Extending a lower bound as orbitals are added: 3 electrons in 6 orbitals of LiSi²⁺ at 1.96 Å

LiSi²⁺, with its nuclei 1.96 Å apart along z. We keep 3 electrons in 6 localized ROHF/cc-pVDZ orbitals of the doublet, and freeze the other 12. Filled in the mean field: 1 = σ(Li–Si). Half filled: 2 = pz(Si). Empty: 3 = px(Si), 4 = py(Si), 5 = px(Li), 6 = σ*(Li–Si).

Let a_p and b_p remove an up and a down electron from orbital p, and E_pq = a_p†a_q + b_p†b_q. Then H = Σ h_pq E_pq + ½ Σ (pq|rs) (E_pq E_rs − δ_qr E_ps) is defined by these rounded integrals, with h_pq = h_qp and (pq|rs) = (qp|rs) = (rs|pq). Any others are set to zero. That can drop small repulsion integrals, apart from their mean field, which we add to h. With that and the rounding, this H is only a model of the active space. Energies are in millihartree.
h11 = −1913, h22 = −1569, h33 = −1502, h44 = −1502, h55 = −833, h66 = −872, h12 = 3, h16 = 101, h26 = −8, h35 = −79
(11|11) = 452, (11|22) = 399, (11|33) = 388, (11|44) = 388, (11|55) = 194, (11|66) = 239, (22|22) = 425, (22|33) = 360, (22|44) = 360, (22|55) = 175, (22|66) = 220, (33|33) = 392, (33|44) = 347, (33|55) = 176, (33|66) = 220, (44|44) = 392, (44|55) = 170, (44|66) = 220, (55|55) = 215, (55|66) = 175, (66|66) = 183
(12|12) = 85, (13|13) = 78, (14|14) = 78, (15|15) = 4, (16|16) = 20, (23|23) = 27, (24|24) = 27, (25|25) = 4, (26|26) = 8, (34|34) = 23, (35|35) = 3, (36|36) = 8, (46|46) = 8, (56|56) = 20
(11|12) = −32, (11|16) = −58, (11|26) = 6, (11|35) = 5, (22|12) = 29, (22|16) = −41, (22|26) = 9, (33|12) = 14, (33|16) = −43, (33|26) = 5, (33|35) = 3, (44|12) = 14, (44|16) = −43, (44|26) = 5, (44|35) = 3, (55|12) = −29, (55|26) = −13, (55|35) = 2, (66|12) = −16, (66|16) = −11, (66|26) = −3, (66|35) = 5
(12|16) = 4, (12|26) = 3, (12|35) = −7, (13|15) = 4, (13|23) = 18, (13|25) = −11, (13|36) = −6, (13|56) = 17, (14|24) = 18, (14|46) = −6, (15|23) = −4, (15|25) = −3, (15|36) = 2, (15|56) = 6, (16|26) = −5, (16|35) = 2, (25|56) = −8, (36|56) = 5

We have numbered the empty orbitals roughly in order of falling occupation, from a preliminary diagonalization of the whole active space. We begin with orbitals 1 to 5, dropping every term of H that has another, and then bring back orbital 6. H, E₀, the operators and the sums over orbitals always refer to the orbitals kept so far.

E₀ is the lowest energy of this finite-basis H for 3 electrons with total spin 1/2. ⟨H⟩ is linear in the moments γ_pq = ⟨E_pq⟩ and Γ(pq|rs) = ⟨E_pq E_rs⟩ − δ_qr γ_ps, the spin-free one- and two-electron reduced density matrices (RDMs). As H is real, we can take the state to be real, with γ_pq = γ_qp and Γ(pq|rs) = Γ(rs|pq) = Γ(qp|sr). Minimizing ⟨H⟩ over all values of the moments that meet a chosen set of necessary conditions is a semidefinite program, and gives a lower bound (the variational 2-RDM method, or bootstrap).

Our operators are the excitations E_pq, the triplet excitations M_pq = √6 b_p†a_q, the singlet pairs S_pq = b_q a_p + b_p a_q, the triplet pairs T_pq = √6 a_q a_p, the hole pairs S† and T†, and c_p = √2 a_p and c†. The square roots only clear fractions. Averaging a state over all directions of its spin leaves γ and Γ unchanged, so we always do so, for trial states too. Then γ and Γ determine the averages of our operators' products. Normal ordering gives
⟨M_pq†M_rs⟩ = 3δ_pr γ_qs − Γ(qp|rs) − 2Γ(qs|rp)
⟨S_pq†S_rs⟩ = Γ(pr|qs) + Γ(ps|qr)
For holes, add 2δ_pq w_rs + 2δ_rs w_pq − δ_ps w_rq − δ_rq w_ps to each Γ(pq|rs), where w = δ − γ.

The N-representability conditions that we impose are:
- Sum rules, two for the number of electrons and one for the total spin: Σ γ_pp = 3, Σ_r Γ(pq|rr) = 2γ_pq and Σ Γ(pq|qp) = 0.
- Box bounds: 0 ≤ γ_pp ≤ 2, 0 ≤ Γ(pp|qq) ≤ 4, and any other γ is within ±1 and Γ within ±2.
- ⟨A†A⟩ ≥ 0 for each single operator A above.
- The square O†O has ⟨O†O⟩ ≥ 0 for every real combination O of the operators in a chosen basis, so that their moment matrix ⟨A†B⟩ is positive semidefinite. It has a block for each type of operator, and the constant 1 counts as type E. Complete blocks give the P (S, T), Q (S†, T†) and G (E, M) conditions.

This H is small enough to diagonalize, so we do that first. To make a trial state, we take the main kets of the exact lowest state, and optimize and round their amplitudes. This trial state, which we don't normalize, gives an upper bound. In its kets, pq creates the singlet pair a_p†b_q† + a_q†b_p†, pp creates a_p†b_p†, and a lone p creates a_p†.
ψ = 100|11 2⟩ − 10|33 2⟩ − 10|44 2⟩ + 4|33 1⟩ + 4|44 1⟩ − |35 2⟩
Its energy is U ≈ −4247.467, and its correlation energy, counted from its first ket, is 17.5. The orbitals hold 1.96, 1.00, 0.02, 0.02 and 0.00 electrons. By the gap we mean U minus the lower bound, and by a gain or loss a rise or fall of the lower bound. We also solve with complete blocks beforehand, and use that bound and E₀ to judge our progress and decide when to stop.

We start with these operators in the basis:
Complete blocks: S, T
The bound is then −4372.6.

At each step we look for single operators or small groups that would rule out the current minimizer, and shortlist them, mainly by cheap estimates that use ψ. We try each candidate by solving again, and keep the one that raises the bound most per operator. Those that we show or work through are picked afterwards: the winner, and a sample that favours large gains and violations. Choices are made before rounding, and ties or very near ties are broken arbitrarily. Gains, losses and computed bounds follow from the rounded gaps, so a very small gain or loss shows as zero. Moments, matrix entries, weights and other diagnostics are each rounded from unrounded values, so they can disagree in the last digits, or show as zero when small. Numbers are computed in floating point unless they are called proved. Proved bounds are rounded outwards, and the windows between them come from the printed numbers, as do percentages. By the minimizer we mean the optimal moments, taken near their analytic centre if they aren't unique.

The dual solution is a certificate: it writes ⟨H⟩ as the bound plus nonnegative terms, such as weighted squares. A term's slack is its value in ψ, so the slacks add up to the gap and show where the bound, or ψ, falls short. In a tight certificate, an operator's square can therefore have a large weight only if the operator nearly annihilates ψ. A certificate's split into squares isn't unique, so squares that we quote in different places can come from different splits.

Step 1. The gap is 125.1. We try 22 candidates, and show 10.
Terms with most slack, taking at most one from each block: the square of S12 − 0.68 S11 − 0.36 S22 − 0.27 S33 + … with weight 36 has 94.
(a) The minimizer has Γ(11|12) = 0.84 (0.00 in ψ; coefficient −64 in ⟨H⟩, counting every term with this moment), γ11 = 1.88, γ12 = 0.31, γ22 = 0.88, Γ(11|11) = 1.88, Γ(11|22) = 1.63 and Γ(12|21) = −0.87. For O = M11 + 0.9 M12,
⟨O†O⟩ = [3γ11 − 3Γ(11|11)] + 0.81[3γ22 − 2Γ(11|22) − Γ(12|21)] + 1.8[3γ12 − 3Γ(11|12)] = 0.00 + 0.20 − 2.86 = −2.66, against 0.02 in ψ.
Adding M11 and M12 gains 70.7.
(b) For O = M11 + 0.5 M21,
⟨O†O⟩ = [3γ11 − 3Γ(11|11)] + 0.25[3γ11 − 2Γ(11|22) − Γ(12|21)] − 3Γ(11|12) = 0.00 + 0.81 − 2.52 = −1.71, against 0.74 in ψ.
Adding M11 and M21 gains 59.0.
Gains from other candidates: E11, E12 and E22 → 67.8; E12 and E21 → 17.6; E13, E23 and E31 → 10.9; E13, E31 and E32 → 11.1; E14 and E41 → 9.5; M11, M12 and M21 → 83.7; M13, M31 and M32 → 8.8; S11† and S12† → 68.3.
We keep M11 and M12. Since M12 puts an electron into the nearly full σ(Li–Si), it nearly annihilates ψ, and its square averages to only 0.059 there. The new certificate has M12 in the square of M11 + 0.52 M12, with weight 47.

In tables, O combines the new operators, and perhaps some already in the basis, so that its square has a negative average at the minimizer.

Step 2. The gap is 54.4. We try 22 candidates, and show 8.
Slack in each block or other part of the certificate, leaving out any that rounds to zero: single operators 2, S 44, T 8.
The off-diagonal moments that lower the minimizer's energy most, relative to ψ, are Γ(12|12) = −0.60 (0.00 in ψ; coefficient 85 in ⟨H⟩), Γ(13|13) = −0.49 (−0.20 in ψ; coefficient 78 in ⟨H⟩) and Γ(14|14) = −0.45 (−0.20 in ψ; coefficient 78 in ⟨H⟩).
add | O | ⟨O†O⟩ | in ψ | gain
E12, E21 | E12 + 0.5 E21 | −0.33 | 0.26 | 13.7
E14, E41 | E14 + 0.2 E41 | −0.11 | 0.021 | 3.4
M21 | M12 − 0.5 M21 | −0.64 | 0.79 | 13.0
M44 | M44 − 0.6 M11 | −0.10 | 0.003 | 1.8
S11†, S12† | S12† − 0.4 S11† | −0.064 | 0.023 | 1.5
S11†, S22† | S11† + 0.8 S22† | −1.2 | 0.09 | 11.9
S11†, S22†, S33† | S11† + 0.7 S22† + 0.2 S33† | −1.2 | 0.09 | 22.4
S12†, S22† | S12† + 0.3 S22† | −0.060 | 0.033 | 1.8
We keep M21, which moves an electron from σ(Li–Si) to pz(Si) and flips its spin. The new certificate has M21 in the square of M12 − 0.37 M21 − 0.36 M11, with weight 31, and its cross terms with M21 supply 70 of the coefficient 85 of Γ(12|12) in ⟨H⟩.

Step 3. The gap is 41.4. We try 22 candidates, and show 12.
Terms with most slack: the square of S33 + 0.96 S44 + 0.54 S11 + 0.23 S12 + … with weight 36 has 17; the square of M12 − 0.36 M21 − 0.31 M11 with weight 33 has 15.
(a) The minimizer has Γ(12|12) = −0.33 (0.00 in ψ; coefficient 85 in ⟨H⟩) and Γ(11|11) = 1.81 (1.95 in ψ). For A = S11†, B = S22†, C = S33† and D = S44†,
⟨A†A⟩ = 4 − 4γ11 + 2Γ(11|11) = 0.25
⟨A†B⟩ = 2Γ(12|12) = −0.66, ⟨B†B⟩ = 4 − 4γ22 + 2Γ(22|22) = 0.79
⟨A†C⟩ = 2Γ(13|13) = −1.02, ⟨B†C⟩ = 2Γ(23|23) = 0.15, ⟨C†C⟩ = 4 − 4γ33 + 2Γ(33|33) = 3.70
⟨A†D⟩ = 2Γ(14|14) = −0.93, ⟨B†D⟩ = 2Γ(24|24) = 0.14, ⟨C†D⟩ = 2Γ(34|34) = 0.28, ⟨D†D⟩ = 4 − 4γ44 + 2Γ(44|44) = 3.75
So O = A + 0.5B + 0.2C + 0.2D has ⟨O†O⟩ = −0.61, against 0.089 in ψ.
Adding S11†, S22†, S33† and S44† gains 30.4.
(b) The minimizer has γ11 = 1.84 (1.96 in ψ) and Γ(11|12) = 0.19 (0.00 in ψ; coefficient −64 in ⟨H⟩). For A = M11, B = M21 and C = M22,
⟨A†A⟩ = 3γ11 − 3Γ(11|11) = 0.103
⟨A†B⟩ = −3Γ(11|12) = −0.574, ⟨B†B⟩ = 3γ11 − 2Γ(11|22) − Γ(12|21) = 3.20
⟨A†C⟩ = −Γ(11|22) − 2Γ(12|21) = 0.15, ⟨B†C⟩ = 3γ12 − 3Γ(12|22) = 0.31, ⟨C†C⟩ = 3γ22 − 3Γ(22|22) = 2.19
So O = A + 0.2B − 0.1C has ⟨O†O⟩ = −0.019, against 0.16 in ψ.
Adding M22 gains 0.9.
Gains from other candidates: E11 and E12 → 1.3; E11, E12, E21 and E22 → 10.9; E12 and E21 → 4.5; M13, M23 and M31 → 4.2; M13, M31 and M32 → 4.4; M33 → 0.8; M44 → 0.6; S11† and S12† → 0.3; S11†, S22† and S33† → 12.0; S12† and S22† → 0.3.
We keep S11†, S22†, S33† and S44†. To see why S11† and S44† go together, note that S11†|44 2⟩ = S44†|11 2⟩. These kets have amplitudes −10 and 100 in ψ, so they cancel in S11† + 0.1 S44†. Its square averages to 0.040 in ψ, against 0.079 for S11† alone. The new certificate has S44† in the square of S11† + 0.18 S22† + 0.14 S33† + 0.13 S44†, with weight 120, and its cross terms with S44† supply 63 of the coefficient 78 of Γ(14|14) in ⟨H⟩.

Steps 4 to 6, showing only what we keep:
step | gap | add | O | ⟨O†O⟩ | in ψ | gain
4 | 10.95 | S12† | S12† + 0.9 S11† + 0.2 S33† + 0.2 S44† | −0.11 | 0.091 | 4.57
5 | 6.38 | M33 | M11 + 0.6 M12 − 0.5 M33 | −0.057 | 0.0027 | 1.13
6 | 5.25 | M44 | M44 − 0.9 M11 | −0.057 | 0.0076 | 0.90

With 10 operators added, the gap is 4.35. We stop here, and accept this gap against the 2.389 that complete blocks would leave. We try removing each operator in turn, and drop T14 and T24, which add little. The gap is then 4.35.

The sum-of-squares certificate for the conditions that we chose, rounded to rational numbers and verified in exact arithmetic, proves E₀ ≥ −4251.83.

With the trial state, we have proved −4251.83 ≤ E₀ ≤ −4247.46, a window of 4.37, or 25% of ψ's correlation energy. Our earlier diagonalization gave E₀ ≈ −4247.72, so the lower bound is off by 4.11 and the upper by 0.26.

Now bring back orbital 6, σ*(Li–Si). That can lower E₀, so the last lower bound need not hold.

As before, we first diagonalize H, solve with complete blocks, and make a trial state:
ψ = 100|11 2⟩ − 10|33 2⟩ − 10|44 2⟩ + 4|33 1⟩ + 4|44 1⟩ − |35 2⟩ − |66 2⟩
Its energy is U ≈ −4247.673, and its correlation energy, counted from its first ket, is 17.7. The orbitals hold 1.96, 1.00, 0.02, 0.02, 0.00 and 0.00 electrons.

With the basis that we have, the bound is −5576.

No operator in the basis acts on the new orbital yet. So for as long as box bounds account for over 30% of the gap, we try whole classes of operators that do, and keep the class that gains most per operator if it closes at least a fifth of the gap. The gap is 1328.
Slack by part: box bounds 1303, single operators 2, M 4, S 5, S† 13, T 1.
Off the diagonal, the energy is lowered most by Γ(11|16) = 2 (0.00 in ψ; coefficient −116 in ⟨H⟩), γ16 = −1 (0.00 in ψ; coefficient 202 in ⟨H⟩), γ35 = 1 (0.00 in ψ; coefficient −158 in ⟨H⟩) and Γ(16|33) = 1 (0.00 in ψ; coefficient −86 in ⟨H⟩).
add | gain
E16, E26, E36, E46, E56 | 40
E16, E26, E36, E46, E56, E61, E62, E63, E64, E65, E66 | 529
E61, E62, E63, E64, E65 | 22
M16, M26, M36, M46, M56 | 324
M16, M26, M36, M46, M56, M61, M62, M63, M64, M65, M66 | 730
M61, M62, M63, M64, M65 | 167
S16, S26, S36, S46, S56, S66 | 779
S16†, S26†, S36†, S46†, S56†, S66† | 387
T16, T26, T36, T46, T56 | 40
T16†, T26†, T36†, T46†, T56† | 0
We keep S16, S26, S36, S46, S56 and S66.

The gap is 549.
Off the diagonal, the energy is lowered most by γ16 = −1 (0.00 in ψ; coefficient 202 in ⟨H⟩), Γ(16|22) = 2 (0.00 in ψ; coefficient −82 in ⟨H⟩), γ35 = 1 (0.00 in ψ; coefficient −158 in ⟨H⟩) and Γ(13|56) = −2 (0.00 in ψ; coefficient 34 in ⟨H⟩).
add | gain
E16, E26, E36, E46, E56 | 161
E16, E26, E36, E46, E56, E61, E62, E63, E64, E65, E66 | 202
E61, E62, E63, E64, E65 | 84
M16, M26, M36, M46, M56 | 290
M16, M26, M36, M46, M56, M61, M62, M63, M64, M65, M66 | 334
M61, M62, M63, M64, M65 | 89
S16†, S26†, S36†, S46†, S56†, S66† | 57
T16, T26, T36, T46, T56 | 484
T16†, T26†, T36†, T46†, T56† | 0
We keep T16, T26, T36, T46 and T56.

The gap is 64.5.
Terms with most slack: 14(2 + Γ(16|44)) has 28; 12(2 − Γ(14|46)) has 24.
add | gain
E16, E26, E36, E46, E56 | 0.0
E16, E26, E36, E46, E56, E61, E62, E63, E64, E65, E66 | 45.1
E61, E62, E63, E64, E65 | 0.0
M16, M26, M36, M46, M56 | 59.5
M16, M26, M36, M46, M56, M61, M62, M63, M64, M65, M66 | 59.7
M61, M62, M63, M64, M65 | 13.6
S16†, S26†, S36†, S46†, S56†, S66† | 59.0
T16†, T26†, T36†, T46†, T56† | 0.0
We keep M16, M26, M36, M46 and M56.

Step 1. The gap is 5.04. We try 19 candidates, and show 6.
Terms with most slack: the square of S11† + 0.67 S12† + 0.24 S22† + 0.14 S33† + … with weight 82 has 1.9; the square of S35 + 0.85 S66 + 0.33 S55 + 0.2 S16 + … with weight 61 has 1.0.
Off the diagonal, the energy is lowered most by Γ(13|13) = −0.24 (−0.20 in ψ; coefficient 78 in ⟨H⟩), Γ(14|14) = −0.226 (−0.195 in ψ; coefficient 78 in ⟨H⟩) and Γ(13|25) = 0.07 (0.00 in ψ; coefficient −22 in ⟨H⟩).
add | O | ⟨O†O⟩ | in ψ | gain
M14, M41, M42 | M14 − 0.1 M41 − 0.06 M42 | −0.022 | 0.0012 | 0.06
M55 | M33 + 0.6 M55 | −0.010 | 0.0001 | 0.04
M61 | M16 − 0.04 M21 − 0.03 M61 | −0.0039 | 0.0071 | 0.15
S26†, S35†, S66† | S11† + 0.1 S33† + 0.1 S35† + 0.1 S44† + 0.07 S26† + 0.03 S66† | −0.017 | 0.021 | 0.94
S35† | S11† + 0.11 S44† + 0.1 S33† + 0.08 S35† | −0.0094 | 0.010 | 0.52
T24 | T46 + 0.6 T24 | −0.0072 | 0.011 | 0.05
We keep S35†, which puts a singlet pair into px(Si) and px(Li). The new certificate has S35† in the square of S11† − 0.13 S12† + 0.12 S33† + 0.03 S35† + …, with weight 89, and its cross terms with S35† supply 1.4 of the coefficient 6 of Γ(33|35) in ⟨H⟩.

With 17 operators added, the gap is 4.52. We stop here, and accept this gap against the 2.514 that complete blocks would leave. We try removing each operator in turn, and drop M36, M46, M56, T26 and T46, which add little. The gap is then 4.54.

The sum-of-squares certificate for the conditions that we chose, rounded to rational numbers and verified in exact arithmetic, proves E₀ ≥ −4252.22. These are some of its main squares:
weight | operator | slack
137 | S66 + 0.12 S16 + 0.04 S11 + … | 0.34
134 | S11† + 0.25 S12† + 0.16 S22† + 0.12 S33† + … | 1.13
86 | S35 − 0.21 S33 + 0.11 S16 − 0.08 S12 + … | 0.38
82 | M11 + 0.41 M12 − 0.17 M33 − 0.15 M44 + … | 0.06
39 | S12† + 0.17 S22† + 0.03 S44† − 0.03 S35† + … | 1.08
Since S66 takes an electron from the nearly empty σ*(Li–Si), it nearly annihilates ψ, and its square averages to only 0.0004 there.
Note that S11†|33 2⟩ = S33†|11 2⟩. These kets have amplitudes −10 and 100 in ψ, so they cancel in S11† + 0.1 S33†. Its square averages to 0.041 in ψ, against 0.079 for S11† alone.

With the trial state, we have proved −4252.22 ≤ E₀ ≤ −4247.67, a window of 4.55, or 26% of ψ's correlation energy. Our earlier diagonalization gave E₀ ≈ −4248.00, so the lower bound is off by 4.22 and the upper by 0.33.

Here is a summary, with the gaps that complete blocks would leave, alone and with the T1 and T2 conditions (⟨O†O + OO†⟩ ≥ 0 for every cubic O):
orbitals | operators kept | gap | with P, Q and G | with T1 and T2 too
5 | 33 | 4.35 | 2.389 | 0.414
6 | 45 | 4.54 | 2.514 | 0.487